Frustrating spins 2 on a square pyramid

All 5 sites have spin s = 2. H = Σ J Sᵢ·Sⱼ over 8 bonds:
J = 3 on 1–2, 1–4, 2–3, 3–4
J = 2 on 1–5, 3–5
J = x on 2–5, 4–5
As x rises from 0, bound the first point x* at which the ground state's total spin changes.

Bounds are rounded outwards (lower ones down, upper ones up), and the intercepts and slopes of the states' lines are rounded up. Percentages come from the printed bounds.

Write H = A + xB. For x ≤ 0, Lieb–Mattis applies to the sublattices {1,3} and {2,4,5}, of spins 2×2 = 4 and 3×2 = 6, so S = 2. Let E be the lowest energy with S = 2, and F that of the other 10 sectors. Certified diagonalization (<0.1 s) gives, at x = 0:
S | multiplets | energy ≥ | slope ⟨B⟩ ≤
0 | 16 | −57.001 | −2.999
1 | 45 | −65.796 | 1.915
2 | 65 | −74.813 | 7.940
3 | 70 | −67.006 | 7.861
4 | 64 | −56.550 | 7.778
5 | 51 | −43.408 | 7.708
The 5 sectors left out have energy ≥ −27.540.

Split B into solvable pieces, with S(…) summing spins:
  S₅·S(2,4) ≥ −2×(4 + 1) = −10
So B ≥ −10. By Weyl, F ≥ −67.006 − 10x while E's state at x = 0 gives E ≤ −74.812 + 7.94x, so x* ≥ 7.806/17.94 ≥ 0.435.

E and F are concave, so they lie above their chords and below their states' lines ⟨A⟩ + x⟨B⟩. The spin holds while one of E's lines is under F's chords, and has changed once one of F's lines is under E's chords. A coarse scan first finds the spin changed at x = 2, so start there.
x = 2: E ≥ −60.001 with line −59.999 + 0.001x, and F ≥ −63.001 (S = 0) with line −56.999 − 2.999x.
  −74.812 + 7.94x minus F's chord is −7.806 at 0 and 4.069 at 2, so x* ≥ 2×7.806/11.875 ≥ 1.31.
  −56.999 − 2.999x minus E's chord is 17.814 at 0 and −2.996 at 2, so x* ≤ 2×17.814/20.81 ≤ 1.72.
x = 1.5: E ≥ −63.068 with line −74.336 + 7.513x, and F ≥ −63.164 (S = 1) with line −65.103 + 1.294x.
  −74.336 + 7.513x minus F's chord is −7.33 at 0 and 0.0975 at 1.5, so x* ≥ 1.5×7.33/7.4275 ≥ 1.4803.
  −65.103 + 1.294x minus E's chord is 9.71 at 0 and −0.094 at 1.5, so x* ≤ 1.5×9.71/9.804 ≤ 1.4857.
x = 1.483: E ≥ −63.1953 with line −74.3676 + 7.5337x, and F ≥ −63.1855 (S = 1) with line −65.147 + 1.3228x.
  [0, 1.483] is safe: at worst, at 1.483, −63.195 < −63.186.
  −74.3676 + 7.5337x minus F's chord is −0.0096229 at 1.483 and 0.09695 at 1.5, so x* ≥ 1.483 + 0.017×0.0096229/0.1065729 ≥ 1.4845.
  −65.147 + 1.3228x minus E's chord is 0.0100124 at 1.483 and −0.0948 at 1.5, so x* ≤ 1.483 + 0.017×0.0100124/0.1048124 ≤ 1.4847.

So 1.4845 ≤ x* ≤ 1.4847. The width is 0.013% of the lower end, and Weyl's bound reached 29% of that end. To first order in x, S = 1 would cross at (−65.796 + 74.813)/(7.94 − 1.915) ≈ 1.50. Classical spins start to cant near 1.50. Further diagonalization finds a ground state with S = 1 at x = 1.49; S = 0 or 1 (tied to rounding) at x = 2; S = 1 or 2 (tied to rounding) at x = 3; S = 2 at x = 4, 6, 10 and 20.